Particular solutions in a convex heptagon

The vertices are A(0, 0), B(3, 0), C(6, 1), D(6, 3), E(2, 5), F(1, 5) and G(0, 3), anticlockwise. Enclose the lowest eigenvalues of the continuum −∇² with hard walls.

Bounds are rounded outwards (lower ones down, upper ones up), and the relative error ε is rounded up.

In polar coordinates about a corner, with θ = 0 on the next side and continuous across the polygon, write [ν] = J_ν(0.923r) sin νθ. If ν is a multiple of 180°/angle, this vanishes on both adjacent sides. The sum u of the terms below solves −∇²u = 0.923²u exactly, and is fitted to be small on the walls. Every fit starts from an accurate finite-element estimate of the level.

corner | angle | terms | r, θ at (2.5, 2.5) | value there
A | 90° | −1.53[2] | 3.536, 45.0° | −0.735
B | 161.57° | 2.27[1.114] + 1.26[2.228] − 2.4[3.342] | 2.550, 82.9° | 1.504
C | 108.43° | −0.48[1.660] − 1.83[3.320] | 3.808, 66.8° | 0.224
D | 116.57° | 1.35[1.544] + 0.39[3.088] | 3.536, 34.7° | 0.594
E | 153.43° | −0.29[1.173] + 1.71[2.346] | 2.550, 101.3° | −0.624
F | 116.57° | −0.01[1.544] − 0.32[3.088] | 2.915, 57.5° | −0.008
G | 153.43° | 0.11[1.173] + 0.5[2.346] | 2.550, 78.7° | 0.046

side | u at its midpoint, corner by corner | proved bound on its size along the side
AB | 0.240 − 0.217 − 0.097 − 0.132 + 0.220 = 0.014 | 0.035
BC | −0.106 + 0.426 − 0.399 + 0.037 + 0.055 = 0.013 | 0.021
CD | 0.191 − 0.044 − 0.199 + 0.100 − 0.036 = 0.012 | 0.021
DE | 0.0441 + 0.7712 − 0.6854 + 0.0716 − 0.1928 = 0.0087 | 0.015
EF | −0.092 + 0.232 − 0.076 + 0.023 − 0.054 = 0.033 | 0.034
FG | −0.160 − 0.368 + 0.338 − 0.007 + 0.215 = 0.018 | 0.031
GA | −0.726 + 0.648 − 0.293 + 0.450 − 0.062 = 0.017 | 0.032

On the disc of radius 2 about (2.5, 2.5), the angular mean of u is 1.001 J₀(0.923r), whose square integrates to 1.001²π×2²(J₀² + J₁²), with J₀ = 0.313 and J₁ = 0.582 at the rim. So ‖u‖ ≥ 2.34. Then ε = (wall maximum)√area/‖u‖ ≤ 0.035√23.5/2.34 ≤ 0.073, and Moler–Payne puts a level between 0.923²/(1 ± ε), in [0.793, 0.920]. It is λ₁, since finite elements prove λ₂ ≥ 1.83. Longer sums, with the wavenumber refitted, give:

terms | relative error ε | lower | upper | time
16 | 0.065 | 0.805 | 0.918 | 0.3 s
24 | 0.0040 | 0.8559 | 0.8628 | 0.4 s
32 | 0.00014 | 0.85923 | 0.85948 | 0.4 s
40 | 2.3×10⁻⁵ | 0.859331 | 0.859371 | 0.5 s
48 | 1.8×10⁻⁶ | 0.8593495 | 0.8593527 | 0.6 s

With one corner left out and all 32 terms placed at the others, ε is 0.030 without B (ν = 1.114), 0.028 without G (ν = 1.173), 0.015 without E (ν = 1.173), 0.0098 without D (ν = 1.544), 0.0065 without F (ν = 1.544), 0.0044 without C (ν = 1.660) and 0.00080 without A (ν = 2).

Higher levels are enclosed in the same way, and numbered by finite-element bounds on their neighbours.

level | the one before ≤ | the next ≥ | ε, 48 terms | enclosure
2 | 0.860 | 2.32 | 4.2×10⁻⁶ | 1.852608 to 1.852625
3 | 1.86 | 3.24 | 9.3×10⁻⁶ | 2.349924 to 2.349969
4 | 2.35 | 3.77 | 1.2×10⁻⁵ | 3.285807 to 3.285887